The scattering parameter of the Hulthén potential in four dimensions, ℓ = 0, bounded by its Born series

In the continuum in four dimensions, H = −∇² + g v(r) (ħ = 1, mass ½), with v(r) = 1/(e^r − 1). At zero energy and ℓ = 0 the radial function R approaches 1 − a/r². How tightly do N Born terms confine a at g = 4 and g = −2.5, and what changes with ℓ = 1?

Bounds are rounded outwards (lower ones down, upper ones up), as is the limit on the eigenvalues x, but coefficients in formulas go to the nearest. Percentages, except shares of μ, come from the printed numbers.

In the Born series a = m₀g − m₁g² + m₂g³ − …, each order inserts v and the zero-energy Green function 1/(2 max(r, s)²) once more. Piecewise Taylor polynomials enclose these nested integrals in 1.5 s:

m₀ = ∫ r³ v dr/2 = π⁴/30 ≈ 3.246970
m₁ ≈ 0.7518929, m₂ ≈ 0.2399946, m₃ ≈ 0.08310701, m₄ ≈ 0.02955072, m₅ ≈ 0.01060774, m₆ ≈ 0.003821469

These are moments of a positive measure μ on the eigenvalues x of the Birman–Schwinger kernel K = √v (−∇²)⁻¹ √v, and a = ∫ g dμ/(1 + gx). Here Tr K = π²/12 ≈ 0.82247 and Tr K³ ≈ 0.050604, which exceeds each x³, so 0 < x < 1/2.7. For g > −2.7, Jensen's inequality for dμ shows that 3.24697g/(1 + 0.231568g) is below a for repulsion and above it for attraction. For x dμ it gives a ≤ 3.24697g − 0.751893g²/(1 + 0.319187g). For (1 − 2.7x)dμ, whose mean is (m₁ − 2.7m₂)/(m₀ − 2.7m₁) ≈ 0.0853900, it gives a ≥ 1.58147g/(1 + 0.0853900g) + 1.66550g/(1 + 10g/27). With m₀m₂ − m₁² ≈ 0.21391, m₀m₃ − m₁m₂ ≈ 0.089396 and m₁m₃ − m₂² ≈ 0.0048902, the two-point Gauss rule sharpens the first formula to (3.24697g + 0.605043g²)/(1 + 0.417908g + 0.0228606g²). Decimals are shown rounded, while these formulas, the Born sums and the bounds use unrounded ones. The tables use such rules for N moments, fixing nodes at the ends of the range as needed (Radau, Lobatto), and gaps are relative to a as found by direct integration.

At g = 4 the series diverges, its radius being below m₁/m₂ ≈ 3.133:
N | Born sum | lower | upper | gap
1 | 12.99 | 5.23 | 12.99 | 104%
2 | 0.9576 | 6.74 | 8.14 | 19%
3 | 16.32 | 7.400 | 7.71 | 4.1%
4 | −4.958 | 7.463 | 7.520 | 0.76%
5 | 25.30 | 7.4806 | 7.4930 | 0.17%
6 | −18.15 | 7.48833 | 7.4906 | 0.030%
7 | 44.46 | 7.48852 | 7.488744 | 0.0030%
Direct integration (uncertified) gives 7.488704, so the upper bound has 55% of the slack at N = 4.

At g = −2.5 the sector has no bound state, since 2.5 < 2.7:
N | Born sum | lower | upper | gap
1 | −8.117 | −109.6 | −8.1 | 206%
2 | −12.82 | −71.6 | −19.2 | 106%
3 | −16.57 | −61.3 | −31.3 | 61%
4 | −19.81 | −58.6 | −44.1 | 29%
5 | −22.70 | −56.4 | −48.29 | 16%
6 | −25.29 | −53.3 | −49.136 | 8.5%
7 | −27.62 | −50.01 | −49.2167 | 1.6%
Direct integration (uncertified) gives −49.2247, so the four-term sum misses by 60% and the Gauss rule by 10%.

With ℓ = 1, R approaches r − a/r³:
m₀ = ∫ r⁵ v dr/4 = 2π⁶/63 ≈ 30.52029
m₁ ≈ 1.045844, m₂ ≈ 0.07794012, m₃ ≈ 0.007409330
Now Tr K = π²/24 ≈ 0.41123 and Tr K² ≈ 0.021715, so 0 < x < 1/6.7. For g > −6.7, 27.6369g/(1 + 0.0222703g) + 2.88343g/(1 + 10g/67) ≤ a ≤ 30.5203g − 1.04584g²/(1 + 0.0745237g). At g = 4 that is 108.72 ≤ a ≤ 109.20, around the integrated 108.994, a gap of 0.44% instead of 4.1%. The Gauss rule (30.5203g + 2.38919g²)/(1 + 0.112549g + 0.00130302g²) gives a ≥ 108.975. Numerically, the largest x is 1/8.611 instead of 1/2.770, and its share of μ 13% instead of 53%.